Slowest relaxation of a stirred mixture of 4 species

N particles react by
A + B ⇌ 2B, k = 1 forward, 3 back
A + C ⇌ 2C, k = 1 forward, 1 back
A + C ⇌ 2D, k = 4 forward, 9 back
A + D ⇌ 2B, k = 1 forward, 6 back
A + D ⇌ C + D, k = 1 forward, 1 back
A + D ⇌ 2D, k = 2 forward, 3 back
2B ⇌ 2D, k = 4 forward, 1 back
at rates k·nn′/N, or k·n(n − 1)/N for like reactants. Bound the master equation's least nonzero decay rate Δ, over all compositions, as N → ∞.

All bounds are rounded outwards (lower ones down, upper ones up). The percentage width comes from the printed bounds.

Write dp/dt = −Hp/N. Detailed balance holds at A:B:C:D = 3:1:3:2, so H is similar to a sum of positive terms hᵢⱼ, one for each pair of particles. Two particles: H = [[1,0,0,−6,0,0,0], [0,5,0,0,−2,0,−18], [0,0,4,−12,0,−1,−6], [−1,0,−1,26,0,0,−2], [0,−1,0,0,2,0,0], [0,0,−1,0,0,1,0], [0,−4,−2,−8,0,0,26]] on AB,AC,AD,BB,CC,CD,DD; and H = 0 on any other pair. So a pair term has norm at most 31.666.

Upper bounds. The fractions obey a′ = −ab − 5ac − 4ad + 9b² + c² + cd + 12d², b′ = ab + 2ad − 23b² + 2d², c′ = −3ac + ad − c² − cd + 9d², d′ = 8ac + ad + 14b² − 23d². Near an equilibrium, linear observables are eigenfunctions up to an error of order 1/√N, so each nonzero eigenvalue x of the linearized dynamics is at least Δ. Among the species present, its matrix is minus the Jacobian. For absent species it is instead minus the rate matrix of one such particle in that background, which counts as lost when a reaction leaves two of them. For example, by composition A:B:C:D,
1:0:0:0 has [[0,0,0,0], [0,1,0,0], [0,0,5,0], [0,0,0,4]], x(x − 1)(x − 4)(x − 5) = 0, so Δ ≤ 1.
3:1:3:2 has [[24,−15,7,−39], [−5,43,0,−14], [7,0,17,−36], [−26,−28,−24,89]]/9, x(81x³ − 1557x² + 7253x − 7081) = 0, so Δ ≤ 1.330.

Lower bounds. H² sums products of pair terms that coincide (≥ 0), share one particle (T) or are disjoint (R ≥ 0). If T + tR ≥ κH for n particles and some fixed t, averaging over the n-subsets of N particles gives T + tR(n − 3)/(N − 3) ≥ κH(N − 2)/(n − 2). For large N the left side is at most H², so Δ ≥ κ/(n − 2).

Lower bounds on Δ as n grows. Knabe's version uses only the n-particle gap ε and the pair term's norm, and the other columns are κ/(n − 2):
n | largest matrix | gap ε of H ≥ | Knabe (ε − 31.666)/(n − 2) | t = 0 | t = 1 | t = 100 | seconds
3 | 19 | 0.525 | none | fails (≈ −4.3) | fails (≈ −4.3) | fails (≈ −4.3) | 0.02
4 | 34 | 1.197 | none | fails (≈ −2.5) | fails (≈ −2.0) | 0.280 | 0.03
5 | 55 | 1.959 | none | fails (≈ −1.7) | fails (≈ −1.1) | 0.895 | 0.03
7 | 119 | 3.881 | none | fails (≈ −0.91) | fails (≈ −0.19) | 0.966 | 0.07
10 | 285 | 6.896 | none | fails (≈ −0.36) | 0.439 | 0.981 | 0.4

So 0.981 ≤ Δ ≤ 1, a width of 1.9% of the upper bound. A worst state (uncertified) at n = 10, t = 100 has mean composition 90:10:≈0:≈0%, against 100:0:0:0% for the best equilibrium above.